A sum of squares for the Hubbard model on a graph of six sites and seven bonds

The operator cᵢσ removes an electron of spin σ, with nᵢσ = c†ᵢσcᵢσ and nᵢ = nᵢ↑ + nᵢ↓. Summing over both spins, over all sites and over the bonds 1–2, 1–3, 2–3, 3–4, 3–5, 3–6, 5–6, H = −Σ t(c†ᵢσcⱼσ + h.c.) + Σ U nᵢ↑nᵢ↓. There are N particles. Enclose the lowest eigenvalue E₀ for
  (a) t = 3; U = 2; N = 2
  (b) t = 2; U = 1; N = 5

Bounds are rounded outwards (lower ones down, upper ones up). Unless stated otherwise, percentages come from the rounded numbers as printed.

(a) The aim is to write the energy as a constant plus squares A†A, whose means cannot be negative. H is unchanged by complex conjugation, ↑ ↔ ↓ and the site permutations (1 5 2 6) and (1 2). Average the ground state over the group that these generate, and write ≃ between operators that then have equal means. Then H ≃ −24c†₁↑c₂↑ − 48c†₁↑c₃↑ − 12c†₃↑c₄↑ + 8n₁↑n₁↓ + 2n₃↑n₃↓ + 2n₄↑n₄↓. Take
  A₁ = n₅↓ − c†₅↓c₆↓ (a G condition, as squares of one-body operators are called)
    A₁†A₁ = n₅↓ + n₆↓ − n₅↓n₆↓ − (c†₅↓c₆↓ + h.c.) ≃ 2n₁↑ − 2c†₁↑c₂↑ − n₁↑n₂↑
  A₂ = 5n₅↓ − 3c†₅↓c₃↓ (a G condition)
    A₂†A₂ = 9n₃↓ + 25n₅↓ − 9n₃↓n₅↓ − (15c†₃↓c₅↓ + h.c.) ≃ 25n₁↑ + 9n₃↑ − 30c†₁↑c₃↑ − 9n₁↑n₃↑
  A₃ = 8n₄↑ − 3c†₄↑c₃↑ (a G condition)
    A₃†A₃ = 9n₃↑ + 64n₄↑ − 9n₃↑n₄↑ − (24c†₃↑c₄↑ + h.c.) ≃ 9n₃↑ + 64n₄↑ − 48c†₃↑c₄↑ − 9n₃↑n₄↑
  (Σn − 2) ≃ −2 + 8n₁↑ + 2n₃↑ + 2n₄↑, whose mean is 0
Let W = 240A₁†A₁ + 32A₂†A₂ + 5A₃†A₃ − 160(Σn − 2), and compare it with the energy term by term:
operator | coefficient in W | in 20H
c†₁↑c₂↑ | 240·(−2) = −480 | −480
c†₁↑c₃↑ | 32·(−30) = −960 | −960
c†₃↑c₄↑ | 5·(−48) = −240 | −240
n₁↑n₁↓ | 0 | 160
n₃↑n₃↓ | 0 | 40
n₄↑n₄↓ | 0 | 40
n₁↑ | 240·2 + 32·25 − 160·8 = 0 | 0
n₁↑n₂↑ | 240·(−1) = −240 | 0
n₃↑ | 32·9 + 5·9 − 160·2 = 13 | 0
n₁↑n₃↑ | 32·(−9) = −288 | 0
n₄↑ | 5·64 − 160·2 = 0 | 0
n₃↑n₄↑ | 5·(−9) = −45 | 0
1 | −160·(−2) = 320 | 0
So 20H ≃ W − 320 − 13n₃↑ + 160n₁↑n₁↓ + 240n₁↑n₂↑ + 288n₁↑n₃↑ + 40n₃↑n₃↓ + 45n₃↑n₄↑ + 40n₄↑n₄↓. As ⟨W⟩ ≥ 0 and products of n's have means in [0, 1] and the other terms in [−½, ½], E₀ ≥ (−320 − 13)/20 = −16.65.

For an upper bound, fill the orbital (2, 2, 3, 1, 2, 2) with both spins. Then γᵢⱼ = ⟨c†ᵢcⱼ⟩ for one spin is the sum of vᵢvⱼ/|v|² over the orbitals v, so γ₁₁ = γ₂₂ = γ₅₅ = γ₆₆ = γ₁₂ = γ₅₆ = 2/13, γ₃₃ = 9/26, γ₄₄ = 1/26, γ₁₃ = γ₂₃ = γ₃₅ = γ₃₆ = 3/13, γ₃₄ = 3/26. By Wick's theorem, ⟨nᵢnⱼ⟩ = γᵢᵢγⱼⱼ − γᵢⱼ², without the last term for opposite spins, so ⟨n₁↑n₁↓⟩ = ⟨n₂↑n₂↓⟩ = ⟨n₅↑n₅↓⟩ = ⟨n₆↑n₆↓⟩ = 4/169, ⟨n₃↑n₃↓⟩ = 81/676, ⟨n₄↑n₄↓⟩ = 1/676. This gives −24·(2/13) − 48·(3/13) − 12·(3/26) = −210/13 from the hopping and 8·(4/169) + 2·(81/676) + 2·(1/676) = 73/169 from the interaction. So ⟨H⟩ = −2657/169 ≤ −15.7218.

Hence −16.65 ≤ E₀ ≤ −15.7218, a gap of 5.7% of the energy that the trial state gains by hopping (16.154). Numerically (uncertified) E₀ ≈ −15.8182, so the lower bound has 90% of the slack. Of the unrounded lower bound's slack in the ground state, in shares rounded to add up, the squares in turn hold under 1%, 2%, under 1%, and the leftover terms 97%.

(b) Average as before. Then H ≃ −16c†₁↑c₂↑ − 32c†₁↑c₃↑ − 8c†₃↑c₄↑ + 4n₁↑n₁↓ + n₃↑n₃↓ + n₄↑n₄↓. Take
  A₁ = 5c₂↑ − 7c₃↑ + 3c₄↑ + 5c₆↑
    A₁†A₁ = 25n₂↑ + 49n₃↑ + 9n₄↑ + 25n₆↑ − (35c†₂↑c₃↑ − 15c†₂↑c₄↑ − 25c†₂↑c₆↑ + 21c†₃↑c₄↑ + 35c†₃↑c₆↑ − 15c†₄↑c₆↑ + h.c.) ≃ 50n₁↑ + 49n₃↑ + 9n₄↑ − 140c†₁↑c₃↑ + 60c†₁↑c₄↑ + 50c†₁↑c₅↑ − 42c†₃↑c₄↑
  A₂ = c†₁↑ + c†₂↑ + 6c†₃↑ + 2c†₄↑ + 5c†₅↑ + 5c†₆↑
    A₂†A₂ = 92 − n₁↑ − n₂↑ − 36n₃↑ − 4n₄↑ − 25n₅↑ − 25n₆↑ − (c†₁↑c₂↑ + 6c†₁↑c₃↑ + 2c†₁↑c₄↑ + 5c†₁↑c₅↑ + 5c†₁↑c₆↑ + 6c†₂↑c₃↑ + 2c†₂↑c₄↑ + 5c†₂↑c₅↑ + 5c†₂↑c₆↑ + 12c†₃↑c₄↑ + 30c†₃↑c₅↑ + 30c†₃↑c₆↑ + 10c†₄↑c₅↑ + 10c†₄↑c₆↑ + 25c†₅↑c₆↑ + h.c.) ≃ 92 − 52n₁↑ − 36n₃↑ − 4n₄↑ − 52c†₁↑c₂↑ − 144c†₁↑c₃↑ − 48c†₁↑c₄↑ − 40c†₁↑c₅↑ − 24c†₃↑c₄↑
  A₃ = 3n₂↓ − 4c†₂↓c₁↓ + 2n₂↑n₂↓
    A₃†A₃ = 16n₁↓ + 9n₂↓ − 16n₁↓n₂↓ + 16n₂↑n₂↓ − (12c†₁↓c₂↓ + 8n₂↑c†₁↓c₂↓ + h.c.) ≃ 25n₁↑ − 24c†₁↑c₂↑ + 16n₁↑n₁↓ − 16n₁↑n₂↑ − 16n₁↑c†₁↓c₂↓
  A₄ = 8 − 5n₁↑ − 5n₁↓ − 3n₂↓ − 5c†₂↑c₁↑ (a G condition)
    A₄†A₄ = 64 − 30n₁↑ − 55n₁↓ − 39n₂↓ + 50n₁↑n₁↓ − 25n₁↑n₂↑ + 30n₁↑n₂↓ + 30n₁↓n₂↓ − (40c†₁↑c₂↑ − 25n₁↓c†₁↑c₂↑ − 15n₂↓c†₁↑c₂↑ + h.c.) ≃ 64 − 124n₁↑ − 80c†₁↑c₂↑ + 50n₁↑n₁↓ + 5n₁↑n₂↑ + 30n₁↑n₂↓ + 80n₁↑c†₁↓c₂↓
  A₅ = 3c†₅↑c₅↓ − 4c†₅↑c₆↓ (a G condition)
    A₅†A₅ = 9n₅↓ + 16n₆↓ − 9n₅↑n₅↓ − 16n₅↑n₆↓ − (12c†₅↓c₆↓ − 12n₅↑c†₅↓c₆↓ + h.c.) ≃ 25n₁↑ − 24c†₁↑c₂↑ − 9n₁↑n₁↓ − 16n₁↑n₂↓ + 24n₁↑c†₁↓c₂↓
  (Σn − 5) ≃ −5 + 8n₁↑ + 2n₃↑ + 2n₄↑, whose mean is 0
Let W = 4A₁†A₁ + 5A₂†A₂ + 8A₃†A₃ + A₄†A₄ + 2A₅†A₅ − 8(Σn − 5):
operator | in W | in 40H
c†₁↑c₂↑ | 5·(−52) + 8·(−24) − 80 + 2·(−24) = −580 | −640
c†₁↑c₃↑ | 4·(−140) + 5·(−144) = −1280 | −1280
c†₃↑c₄↑ | 4·(−42) + 5·(−24) = −288 | −320
n₁↑n₁↓ | 8·16 + 50 + 2·(−9) = 160 | 160
n₃↑n₃↓ | 0 | 40
n₄↑n₄↓ | 0 | 40
n₁↑ | 4·50 + 5·(−52) + 8·25 − 124 + 2·25 − 8·8 = 2 | 0
c†₁↑c₄↑ | 4·60 + 5·(−48) = 0 | 0
c†₁↑c₅↑ | 4·50 + 5·(−40) = 0 | 0
n₃↑ | 4·49 + 5·(−36) − 8·2 = 0 | 0
n₄↑ | 4·9 + 5·(−4) − 8·2 = 0 | 0
n₁↑n₂↑ | 8·(−16) + 5 = −123 | 0
n₁↑c†₁↓c₂↓ | 8·(−16) + 80 + 2·24 = 0 | 0
n₁↑n₂↓ | 30 + 2·(−16) = −2 | 0
1 | 5·92 + 64 − 8·(−5) = 564 | 0
So 40H ≃ W − 564 − 2n₁↑ − 60c†₁↑c₂↑ − 32c†₃↑c₄↑ + 123n₁↑n₂↑ + 2n₁↑n₂↓ + 40n₃↑n₃↓ + 40n₄↑n₄↓. Thus E₀ ≥ (−564 − 2 − 30 − 16)/40 = −153/10 = −15.3.

For an upper bound, take the product (unnormalized; a ket lists its sites' occupations 0, ↑, ↓ or 2, and its own creation operators stand in the order of those sites, ↑ before ↓):
  |200⟩ + |↑↓0⟩ + |↑0↓⟩ − |↓↑0⟩ − |↓0↑⟩ + |020⟩ + |0↑↓⟩ − |0↓↑⟩ + |002⟩ on sites 1, 2 and 3, with ⟨c†₁↑c₂↑⟩ = ⟨c†₁↓c₂↓⟩ = ⟨c†₁↑c₃↑⟩ = ⟨c†₁↓c₃↓⟩ = ⟨c†₂↑c₃↑⟩ = ⟨c†₂↓c₃↓⟩ = 1/3, ⟨n₁↑n₁↓⟩ = ⟨n₂↑n₂↓⟩ = ⟨n₃↑n₃↓⟩ = 1/9
  |↑⟩ on site 4
  6|20⟩ + 7|↑↓⟩ − 7|↓↑⟩ + 6|02⟩ on sites 5 and 6, with ⟨c†₅↑c₆↑⟩ = ⟨c†₅↓c₆↓⟩ = 42/85, ⟨n₅↑n₅↓⟩ = ⟨n₆↑n₆↓⟩ = 18/85
The blocks are created one after another. Between two of them, hopping has mean 0, and densities are independent. This gives −24·(1/3) − 8·(42/85) = −1016/85 from the hopping and 3·(1/9) + 2·(18/85) = 193/255 from the interaction. So ⟨H⟩ = −571/51 ≤ −11.1960.

Hence −15.3 ≤ E₀ ≤ −11.1960, a gap of 34% of the energy that the trial state gains by hopping (11.953). Numerically E₀ ≈ −14.3849, so the upper bound has 78% of the slack.